Casimir bounds for a Heisenberg magnet on the infinite simple cubic lattice

Site i has spin sᵢ and spin vector Sᵢ (ħ = 1), for which its name also stands. Letters name the sites of a cell, subscripts give the cell's coordinates, and H is the sum of h over all translations. Enclose the ground-state energy per cell, e₀, for
  (a) h = a₀₀₀·a₁₀₀ + a₀₀₀·a₀₁₀ + a₀₀₀·a₀₀₁, with all spins 3/2
  (b) h = 4a₀₀₀·a₁₀₀ + 4a₀₀₀·a₀₁₀ + 5a₀₀₀·a₀₀₁, with all spins 1
  (c) h = a₀₀₀·a₁₀₀ + a₀₀₀·a₀₁₀ + 2a₀₀₀·a₀₀₁, with all spins 1
  (d) h = 2a₀₀₀·a₁₀₀ + 2a₀₀₀·a₀₁₀ − a₀₀₀·a₀₀₁, with all spins 3/2

(a) Giving each term its own lowest eigenvalue, e₀ ≥ −45/4. Larger blocks can do better, and the addition of angular momenta solves some of them. Translates of a term count as the same term.

If the spins of two groups of sites add up to p ≥ q, the scalar product of their spin vectors is at least −q(p + 1). Allowing stars (a site with some of its neighbours), write h as the sum of the left sides in
  (1/2)a₁₁₁·(a₁₁₀ + a₁₀₁ + a₀₁₁ + a₂₁₁ + a₁₂₁ + a₁₁₂) ≥ −(1/2)·(3/2)·10 = −15/2
The shared terms add up: (1/2)·2 = 1 for a₀₀₀·a₀₀₁, a₀₀₀·a₀₁₀, a₀₀₀·a₁₀₀. So e₀ ≥ −15/2 = −7.5. Allowing bipartite blocks (two groups with every bond between them) gains nothing.

For an upper bound, take the state, repeated under the translations (x, y, z) with x + y + z even, with
  a₀₀₀ᶻ = −3/2, a₁₀₀ᶻ = 3/2
A bond between separate factors of the state gives ⟨Sᵢᶻ⟩⟨Sⱼᶻ⟩. Two cells give e₀ ≤ [(−3/2)·(3/2) + (−3/2)·(3/2) + (−3/2)·(3/2) + (3/2)·(−3/2) + (3/2)·(−3/2) + (3/2)·(−3/2)]/2 = −27/4 = −6.75.

Hence −7.5 ≤ e₀ ≤ −6.75, a gap of 11% of the trial energy's depth below the spectrum's mean (at 0).

(b) Term by term, e₀ ≥ −26.

Allowing stars, write h as the sum of the left sides in
  (1/2)a₀₀₁·(a₀₀₀ + a₀₀₂) ≥ −(1/2)·1·3 = −3/2
  2a₁₁₁·(a₁₁₀ + a₁₀₁ + a₀₁₁ + a₂₁₁ + a₁₂₁ + a₁₁₂) ≥ −2·1·7 = −14
Here (1/2)·2 + 2·2 = 5 for a₀₀₀·a₀₀₁; 2·2 = 4 for a₀₀₀·a₀₁₀, a₀₀₀·a₁₀₀. So e₀ ≥ −31/2 = −15.5. Allowing bipartite blocks gains nothing.

For an upper bound, take the state, repeated under the translations (x, y, z) with x + y + z even, with
  a₀₀₀ᶻ = −1, a₁₀₀ᶻ = 1
Two cells give e₀ ≤ [4·(−1) + 4·(−1) + 5·(−1) + 4·(−1) + 4·(−1) + 5·(−1)]/2 = −13.

Hence −15.5 ≤ e₀ ≤ −13, a gap of 19% of the trial energy's depth below the spectrum's mean (at 0).

(c) Term by term, e₀ ≥ −8.

Allowing stars, write h as the sum of the left sides in
  (1/2)a₀₀₁·(a₀₀₀ + a₀₀₂) ≥ −3/2
  (1/2)a₁₁₁·(a₁₁₀ + a₁₀₁ + a₀₁₁ + a₂₁₁ + a₁₂₁ + a₁₁₂) ≥ −(1/2)·1·7 = −7/2
Here (1/2)·2 + (1/2)·2 = 2 for a₀₀₀·a₀₀₁; (1/2)·2 = 1 for a₀₀₀·a₀₁₀, a₀₀₀·a₁₀₀. So e₀ ≥ −5. Allowing bipartite blocks gains nothing.

For an upper bound, take the state, repeated under the translations (x, y, z) with x + y + z even, with
  a₀₀₀ᶻ = −1, a₁₀₀ᶻ = 1
Two cells give e₀ ≤ [−1 − 1 + 2·(−1) − 1 − 1 + 2·(−1)]/2 = −4.

Hence −5 ≤ e₀ ≤ −4, a gap of 25% of the trial energy's depth below the spectrum's mean (at 0).

(d) Term by term, e₀ ≥ −69/4.

Allowing stars, write h as the sum of the left sides in
  −a₀₀₀·a₀₀₁ ≥ −9/4
  a₁₁₀·(a₁₀₀ + a₀₁₀ + a₂₁₀ + a₁₂₀) ≥ −(3/2)·7 = −21/2
Here 1·2 = 2 for a₀₀₀·a₀₁₀, a₀₀₀·a₁₀₀. So e₀ ≥ −51/4 = −12.75. Allowing bipartite blocks gains nothing.

For an upper bound, take the state, repeated under the translations (x, y, z) with x + y even, with
  a₀₀₀ᶻ = −3/2, a₁₀₀ᶻ = 3/2
Two cells give e₀ ≤ [2·(−3/2)·(3/2) + 2·(−3/2)·(3/2) − (−3/2)·(−3/2) + 2·(3/2)·(−3/2) + 2·(3/2)·(−3/2) − (3/2)·(3/2)]/2 = −45/4 = −11.25.

Hence −12.75 ≤ e₀ ≤ −11.25, a gap of 13% of the trial energy's depth below the spectrum's mean (at 0).